Weighted clusters for the spin-1/2 Heisenberg model in a field on the stacked honeycomb lattice, J = (1, 0.5), h = 0.8

Spins 1/2 sit on the infinite stacked honeycomb lattice (identical layers directly above each other). Its 3D cell has two sites (A1, A2), and A2(−1,0,0) is A2 shifted by (−1,0,0) cells. Each cell's five bonds form two symmetry classes:
class 1, J₁ = 1: A1–A2, A1–A2(−1,0,0), A1–A2(0,−1,0) (in a layer, making sheets)
class 2, J₂ = 0.5: A1–A1(0,0,1), A2–A2(0,0,1) (between layers, making chains)
H = Σ J Sᵢ·Sⱼ − h Σ Sᶻᵢ counts each bond once, with h = 0.8 and ħ = 1. Bound the ground-state energy per site, e.

Bounds are rounded outwards (lower ones down, upper ones up). Unless stated otherwise, gaps and percentages come from the printed numbers.

Let c₁, c₂ be the means of ⟨S·S⟩ over each class and m that of ⟨Sᶻ⟩ over the sites. Then e = 1.5 c₁ + 0.5 c₂ − 0.8 m. Let each bond take the field 0.2 |J| from each end. One bond splits by its total Sᶻ, with levels −0.75, 0.25, 0.05, 0.45 in class 1; −0.375, 0.125, 0.025, 0.225 in class 2. Term by term, e ≥ −(3/2) × 0.75 − 0.375 = −1.5000.

Any state bounds e from above. These repeat a unit along the given cell vectors, perhaps with commuting or disjoint gates on top, so that interval arithmetic can evaluate them on the infinite lattice.
optimized unit | repeated by | e ≤
four unentangled spins | (1,0,0) (0,1,0) (0,0,2) | −0.54 + 10⁻⁶
four spins with 10 commuting gates exp(−iθSᶻSᶻ), one a bond, in local axes | (1,0,0) (0,1,0) (0,0,2) | −0.6529
one 16-site cluster | (1,0,2) (1,0,−2) (1,−2,0) | −0.6216
one 16-site cluster joined by four 4-site gates | (1,0,2) (1,0,−2) (1,−2,0) | −0.6565

For Anderson's cluster bound, spread one cell's total couplings, 3 for c₁, 1 for c₂ and −1.6 for m, over the matching terms in a cluster, to make an operator W. Averaged over its symmetry copies, ⟨W⟩ = 2e in the ground state, so e ≥ λ/2 for its lowest eigenvalue λ. The weights can be tuned, and other terms added with weights that cancel over equivalent places, since neither changes that average. These are six of 42 clusters tried with tuned weights, each the best trade-off of bound and simplicity in its size range, except V, picked as a weaker contrast:
I, A1 with four of its five neighbours: A1, A2(−1,0,0), A2(0,−1,0), A1(0,0,1), A1(0,0,−1)
II, A1 with its five neighbours: A1, A1(0,0,1), A1(0,0,−1), A2, A2(−1,0,0), A2(0,−1,0)
III, a class-1 hexagon with three of its 18 neighbours: A1, A2, A1(1,0,0), A2(1,−1,0), A1(1,−1,0), A2(0,−1,0), A2(1,−2,0), A1(1,−1,1), A1(1,−1,−1)
IV, A1 with its five neighbours and six further sites: A1, A1(0,0,1), A1(0,0,−1), A2, A2(−1,0,0), A2(0,−1,0), A1(1,0,0), A1(−1,0,0), A1(0,1,0), A1(0,−1,0), A1(1,−1,0), A1(−1,1,0)
V, a class-2 bond with its eight neighbours and two further sites: A1, A1(0,0,1), A1(0,0,−1), A1(0,0,2), A1(0,0,−2), A1(0,0,3), A2, A2(−1,0,0), A2(0,−1,0), A2(0,0,1), A2(−1,0,1), A2(0,−1,1)
VI, a class-1 bond with its eight neighbours and four further sites: A1, A2, A1(0,0,1), A1(0,0,−1), A2(0,0,1), A2(0,0,−1), A1(1,0,0), A1(0,1,0), A2(−1,0,0), A2(0,−1,0), A1(1,−1,0), A1(−1,1,0), A2(1,−1,0), A2(−1,1,0)

The table has certified lower bounds on e, with the number of free weights in brackets. The gap is from a row's best bound to the best trial state's energy, relative to that energy's magnitude, 0.6565.
cluster | sites | bonds by class | equal weights | tuned weights | added pair terms | added three-site terms | gap | seconds
I | 5 | 2+2 | −1.0629 | −0.8502 (2) | none free | none free | 30% | <0.1
II | 6 | 3+2 | −0.9882 | −0.7526 (2) | none free | none free | 15% | 0.2
III | 9 | 7+2 | −0.9170 | −0.7461 (8) | −0.7307 (26) | −0.7261 (81) | 11% | 3
IV | 12 | 9+2 | −0.9086 | −0.7330 (4) | −0.7233 (12) | −0.7181 (43) | 9.4% | 8
V | 12 | 6+8 | −0.8512 | −0.7433 (6) | −0.7354 (20) | −0.7277 (74) | 11% | 9
VI | 14 | 13+4 | −0.8159 | −0.7289 (7) | −0.7159 (29) | not run | 9.0% | 15
On VI, tuned weights close 55% of the gap from −0.8159 and added pair terms 8.2%.

Number the sites of IV from 1 to 12. Each row's terms share its weight evenly.
for | terms | equal weight | mean in a ground state of that W | tuned weight
c₁ | 1–4, 1–5, 1–6 | 1 | −0.138 | 2.38
c₁ | 4–7, 4–9, 5–8, 5–12, 6–10, 6–11 | 2 | −0.481 | 0.62
c₂ | 1–2, 1–3 | 1 | −0.451 | 1
m | 1 | −2/15 | −0.045 | −0.78
m | 2, 3 | −4/15 | 0.263 | −0.15
m | 4, 5, 6 | −0.4 | −0.133 | −0.58
m | 7, 8, 9, 10, 11, 12 | −0.8 | 0.320 | −0.09
Equal weights let c₁ be −0.481 on 4–7 but −0.138 on the equivalent 1–4. Tuning gives these two terms the weights 0.10 and 0.79, and both means become −0.354 in a mixture of the tuned W's lowest states. For total Sᶻ = −2, −1, 0, 1, 2, W's lowest levels are −1.3982, −1.4604, −1.4666, −1.4659, −1.4491, and no other sector goes below the least of them. With these rounded weights, interval Cholesky factorization proves W ≥ −1.4666, so e ≥ −0.7333. The table's −0.7330 comes from a separate certificate, with the weights tuned to seven decimals.

That optimum still tells apart operators that the lattice makes equivalent. Added terms equalize the sets (a), (b) and (c) in turn, each the best of up to four tried, using seven of the eight further free weights.
set | added terms | mean just before its turn | weight
(a) | SˣSˣ + SʸSʸ on 1–7, 1–8, 1–9, 1–10, 1–11, 1–12 | 0.174 | −1.25
(a) | SˣSˣ + SʸSʸ on 4–5, 4–6, 5–6 | 0.189 | 1
(a) | SˣSˣ + SʸSʸ on 7–9, 8–12, 10–11 | 0.241 | 0.25
(a) | SˣSˣ + SʸSʸ on 7–11, 8–10, 9–12 | 0.233 | 0
(b) | Sᶻ₁Sᶻ₇, Sᶻ₁Sᶻ₉, Sᶻ₁Sᶻ₁₁, Sᶻ₁Sᶻ₈, Sᶻ₁Sᶻ₁₀, Sᶻ₁Sᶻ₁₂ | 0.051 | −1.1
(b) | Sᶻ₄Sᶻ₅, Sᶻ₅Sᶻ₆, Sᶻ₄Sᶻ₆ | 0.063 | 0.89
(b) | Sᶻ₈Sᶻ₁₂, Sᶻ₇Sᶻ₉, Sᶻ₁₀Sᶻ₁₁ | 0.073 | 0.22
(b) | Sᶻ₈Sᶻ₁₀, Sᶻ₇Sᶻ₁₁, Sᶻ₉Sᶻ₁₂ | 0.057 | −0.01
(c) | SˣSˣ + SʸSʸ on 1–4, 1–5, 1–6 | −0.257 | 0.45
(c) | SˣSˣ + SʸSʸ on 4–7, 4–9, 5–8, 5–12, 6–10, 6–11 | −0.262 | −0.45
The seven earlier weights are now 2.53, 0.47, 1, −0.8, −0.17, −0.56, −0.07. With this rounding, W ≥ −1.4468, so e ≥ −0.7234, a gain of 0.0099. With unrounded weights, the three steps bring 45%, 50% and 5% of the gain. The table's −0.7233 comes from a separate certificate, with all twelve free weights tuned to seven decimals.

The best lower bound is the table's entry for VI with added pair terms, whose certificate isn't printed. So −0.7159 ≤ e ≤ −0.6565, which is 0.1165 to 0.1759 below the unentangled state's −0.54. Diagonalizing 16 sites with periods (1,0,2) (1,0,−2) (1,−2,0) gives an uncertified −0.6989.
uncertified mean | optimum of cluster VI | best trial state | difference × coefficient in e
c₁ | −0.3518 | −0.3277 | 0.0362
c₂ | −0.2750 | −0.2067 | 0.0342
m | 0.0633 | 0.0771 | −0.0110
The last column adds up to 0.0594, which is cluster VI's gap.

Retuning cluster IV, without added terms, at other values of h gives these bounds, beside its uncertified means:
h | e ≥ | c₁ | c₂ | m
0.2 | −0.7077 | −0.37 | −0.30 | 0.02
0.4 | −0.7126 | −0.37 | −0.30 | 0.03
0.6 | −0.7209 | −0.36 | −0.30 | 0.05
1 | −0.7490 | −0.35 | −0.29 | 0.08
1.2 | −0.7678 | −0.33 | −0.28 | 0.11
1.6 | −0.8195 | −0.30 | −0.26 | 0.15
Used as a trial state at another h, the original ground state has energy e + (−m)(h − 0.8), which can't be below that row's bound. Since e ≤ −0.6565, h = 1.6 gives m ≤ (−0.8195 + 0.6565)/(−0.8) ≤ 0.204 and h = 0.2 gives m ≥ (−0.7077 + 0.6565)/0.6 ≥ −0.086.